When does the well r e^(−r) + r e^(−3r) first bind in the s wave? Pointwise and averaged bounds

Take H = −∇² − g v(r) (ħ = 1, mass ½) in the continuum in three dimensions, with v(r) = r e^(−r) + r e^(−3r). Bound states with ℓ = 0 appear at g = g₁, g₂, …. Write the radial function at zero energy as f/r, and bound g₁ by iterating from f₀ = 1 − e^(−r). Compare the start 1 − e^(−2r), and the case of v multiplied by e^(−r).

Bounds are rounded outwards (lower ones down, upper ones up), and Temple's parameter ρ is rounded down. Errors and gaps come from the printed numbers.

Let h = Gf be the bounded solution of −h″ = v f with h(0) = 0. G has a positive kernel and eigenvalues 1/gⱼ, so g₁ lies between the extremes of f/Gf for any positive f (Collatz–Wielandt). Put fₙ₊₁ = Gfₙ.

v f₀ = r e^(−r) − r e^(−2r) + r e^(−3r) − r e^(−4r)
f₁ = 1549/864 − (2 + r)e^(−r) + (1/4 + r/4)e^(−2r) − (2/27 + r/9)e^(−3r) + (1/32 + r/16)e^(−4r)
f₀/f₁ has its minimum 1/(1549/864) = 864/1549 ≈ 0.55778 at r = ∞, and has its maximum, from the slopes, 1/(115/144) = 144/115 ≈ 1.2522 at r = 0. Then f₂, f₃ and f₄ are found in the same way, but not written out.

G is symmetric, so aᵢ₊ⱼ = ∫₀^∞ v fᵢ fⱼ dr depends only on i + j, and each aₖ/aₖ₊₁ is a Rayleigh quotient above g₁.
a₀ = 1 − 1/2 + 2/9 − 1/8 + 1/25 = 1147/1800 ≈ 0.6372222
a₁ ≈ 0.942200128, a₀/a₁ ≈ 0.6763130
a₂ ≈ 1.42144527, a₁/a₂ ≈ 0.6628466
a₃ ≈ 2.15101741, a₂/a₃ ≈ 0.6608246
a₄ ≈ 3.25662818, a₃/a₄ ≈ 0.6605045

Temple's inequality needs a number ρ ≤ g₂. Here Tr G = ∫ r v dr = 56/27 ≈ 2.0741, so g₁ ≤ a₁/a₂ ≤ 0.6629 gives g₂ ≥ 1/(56/27 − 1/0.6629) ≥ 1.76. With ρ = 1.76, g₁ ≥ (ρaₖ₊₁ − aₖ)/(ρaₖ₊₂ − aₖ₊₁) if the numerator is positive, and k = 0 gives about 1.02105/1.55954. The row for fₙ gives the extremes of fₙ₋₁/fₙ, and then Temple's lower and Rayleigh's upper bound from the unrounded moments up to a₂ₙ, each pair with its relative gap.

iterate | least ratio | greatest | gap/g₁ | Temple | Rayleigh | gap/g₁
f₁ | 0.557 | 1.253 | 105% | 0.6547 | 0.6629 | 1.2%
f₂ | 0.641 | 0.702 | 9.2% | 0.66031 | 0.660505 | 0.030%
f₃ | 0.6570 | 0.6661 | 1.4% | 0.6604394 | 0.6604445 | 0.00077%
f₄ | 0.65987 | 0.66132 | 0.22% | 0.660442728 | 0.660442862 | 0.000020%

A validated node count gives 0.6604428183 < g₁ < 0.6604428184, and g₂ ≈ 4.052. Measured from the middle of that interval, the last step divided the least ratio's error by 6.0 and Rayleigh's by 39. Knowing g₂ ≥ 4.05 would raise Temple's bound at f₂ to 0.66044206, and cut its error from 0.020% to 0.00011%.

Starting instead from f₀ = 1 − e^(−2r):
v f₀ = r e^(−r) − r e^(−5r)
f₁ = 248/125 − (2 + r)e^(−r) + (2/125 + r/25)e^(−5r)
f₀/f₁ has its minimum 1/(248/125) = 125/248 ≈ 0.50403 at r = ∞, and has its maximum, from the slopes, 2/(24/25) = 25/12 ≈ 2.0833 at r = 0.
v f₁ = 248r e^(−r)/125 − (2r + r²)e^(−2r) + 248r e^(−3r)/125 − (2r + r²)e^(−4r) + (2r/125 + r²/25)e^(−6r) + (2r/125 + r²/25)e^(−8r)
f₂ = 4360753/1382400 − (496/125 + 248r/125)e^(−r) + (7/8 + r + r²/4)e^(−2r) − (496/3375 + 248r/1125)e^(−3r) + (11/128 + 3r/16 + r²/16)e^(−4r) − (1/3000 + 4r/3375 + r²/900)e^(−6r) − (31/256000 + 9r/16000 + r²/1600)e^(−8r)
f₁/f₂ has its minimum (248/125)/(4360753/1382400) = 13713408/21803765 ≈ 0.62895 at r = ∞, and has its maximum, from the slopes, (24/25)/(224539/172800) = 165888/224539 ≈ 0.73879 at r = 0.
a₀ = 1 − 1/9 − 1/25 + 1/49 = 9584/11025 ≈ 0.8692971
a₁ = 248/125 − 1/2 − 1/4 − 248/3125 + 7/125 + 13/1350 − 1/6250 − 1/12500 = 20588/16875 ≈ 1.220030, a₀/a₁ = 179700/252203 ≈ 0.7125213
a₂ ≈ 1.826870, a₁/a₂ ≈ 0.6678251
So a₁/a₂ gives g₁ ≤ 0.6679, an error of 1.1% instead of 0.37%, and f₁/f₂ lies between 0.628 and 0.739, a gap of 17% instead of 9.2%.

For v multiplied by e^(−r), from f₀ = 1 − e^(−r):
v f₀ = r e^(−2r) − r e^(−3r) + r e^(−4r) − r e^(−5r)
f₁ = 20647/108000 − (1/4 + r/4)e^(−2r) + (2/27 + r/9)e^(−3r) − (1/32 + r/16)e^(−4r) + (2/125 + r/25)e^(−5r)
f₀/f₁ has an interior minimum just above 4.77 at r ≈ 1.3, and has its maximum, from the slopes, 1/(581/3600) = 3600/581 ≈ 6.1962 at r = 0. Then f₂ is found in the same way, but not written out.
a₀ = 1/4 − 2/9 + 1/8 − 2/25 + 1/36 = 181/1800 ≈ 0.1005556
a₁ ≈ 0.020540220, a₀/a₁ ≈ 4.895544
a₂ ≈ 0.0041995646, a₁/a₂ ≈ 4.891036
a₃ ≈ 0.00085868651, a₂/a₃ ≈ 4.890684
a₄ ≈ 0.00017557718, a₃/a₄ ≈ 4.890650
Tr G = 9/32 = 0.28125 and g₁ ≤ a₁/a₂ ≤ 4.892 allow ρ = 13. Temple's quotient at f₂ is about 0.006963360/0.001423817, so the moments give 4.890628 ≤ g₁ ≤ 4.8906498, while f₁/f₂ lies between 4.880 and 4.946. These gaps are 0.00045% and 1.3% of the node count's g₁ ≈ 4.89064.